Quantum Max Cut on a graph with 9 vertices and 14 edges

On 9 qubits, hᵢⱼ = (1 − SWAPᵢⱼ)/2 projects on a singlet. Bound the top eigenvalue λ of Σ hᵢⱼ over the 14 edges 1–2, 1–8, 2–3, 2–6, 2–7, 3–4, 4–5, 4–8, 4–9, 5–6, 6–7, 6–9, 7–8, 8–9.

Bounds are rounded outwards (lower ones down, upper ones up). Percentages come from the printed bounds, and the share of λ that the matching achieves is rounded down.

Any state's score bounds λ from below. A maximum cut, {1,3,5,7,9} | {2,4,6,8}, misses 2–6, 4–8, and scores 12/2 as a product state. Singlets on the matching 2–7, 3–4, 5–6, 8–9 leave 1/4 on the other edges, and score 4 + 10/4 = 6.5.

From above, a star of d edges has Σh ≤ (d+1)/2, so the positive parts of 2⟨h⟩ − 1 form a fractional matching. Its dual, yᵢ + yⱼ ≥ 1 with y = 1 on {2,4,6,8} (0 elsewhere), gives λ ≤ (14 + 4)/2 = 9.

Squares of Hermitian operators are nonnegative, and expand by h² = h and {hᵢⱼ, hᵢₖ} = (hᵢⱼ + hᵢₖ − hⱼₖ)/2. Images are under (1 5)(2 4)(6 8)(7 9).
  (10 − 5(h₁₂ + h₂₃) − 2h₂₆ − 4h₂₇)² = 100 − 47.5(h₁₂ + h₂₃) − 22h₂₆ − 40h₂₇ − 12.5h₁₃ − 5(h₁₆ + h₃₆) − 10(h₁₇ + h₃₇) − 4h₆₇, weight 2, 2 images
  (10 − 5(h₁₈ + h₇₈) − 2h₄₈ − 4h₈₉)² = 100 − 47.5(h₁₈ + h₇₈) − 22h₄₈ − 40h₈₉ − 5(h₁₄ + h₄₇) − 12.5h₁₇ − 10(h₁₉ + h₇₉) − 4h₄₉, weight 2, 2 images
  (3 − 2(h₂₆ + h₂₇ + h₆₇))² = 9 − 6(h₂₆ + h₂₇ + h₆₇), weight 1, 2 images
The weighted sum is ≥ 0, with constant 2×2×100 + 2×2×100 + 2×9 = 818. Dropping non-edges, each coefficient of −h should reach 95:
  1–2, 4–5: 2×47.5 = 95
  1–8, 5–6: 2×47.5 = 95
  2–3, 3–4: 2×47.5 = 95
  2–6, 4–8: 2×2×22 + 6 = 94, short by 1 each
  2–7, 4–9: 2×40 + 2×4 + 6 = 94, short by 1 each
  6–7, 8–9: 2×4 + 2×40 + 6 = 94, short by 1 each
  6–9, 7–8: 2×47.5 = 95
Since h ≤ 1, λ ≤ (818 + 6)/95 < 8.6737.

Diagonalization certifies 7.99395 ≤ λ ≤ 7.99396. Measured from the lower end, the stars are 13% off and these squares 8.5%. At level k of a hierarchy, a semidefinite program finds the best sum of squares of degree-k polynomials in Paulis or swaps:
  Pauli level 1 (20 moments): λ ≤ 11.0252, 38% off
  swap level 1 (218 moments): λ ≤ 8.1303, 1.7% off
  Pauli level 2 (218 moments, 0.2 s): λ ≤ 8.0298, 0.45% off
  swap level 1 plus products of two edges (694 moments, 0.9 s): λ ≤ 7.99396, <0.001% off

Uncertified ⟨h⟩ at swap level 1 (in brackets, the top eigenstate), for one edge of each symmetry class: 0.70 (0.71) on 1–2, 0.69 (0.69) on 1–8, 0.65 (0.60) on 2–3, 0.24 (0.18) on 2–6, 0.57 (0.61) on 2–7, 0.53 (0.50) on 6–7, 0.69 (0.71) on 6–9.

Total spin 9/2 scores 0. For each lower total spin S, the top eigenvalue, and its bound from swap level 1 with ⟨hS²⟩ = S(S+1)⟨h⟩ imposed:
  S = 7/2, irrep [8,1], dimension 9 − 1 = 8: x/2 ≈ 2.866, where x² − 8x + 13 = 0; bound 2.985
  S = 5/2, irrep [7,2], dimension 36 − 9 = 27: 5.485; bound 5.576
  S = 3/2, irrep [6,3], dimension 84 − 36 = 48: 6.939; bound 7.289
  S = 1/2, irrep [5,4], dimension 126 − 84 = 42: 7.994; bound 8.115
Only S = 1/2 has a bound reaching λ.

By the printed squares alone, the matching achieves 6.5/8.6737 ≥ 74.9% of λ.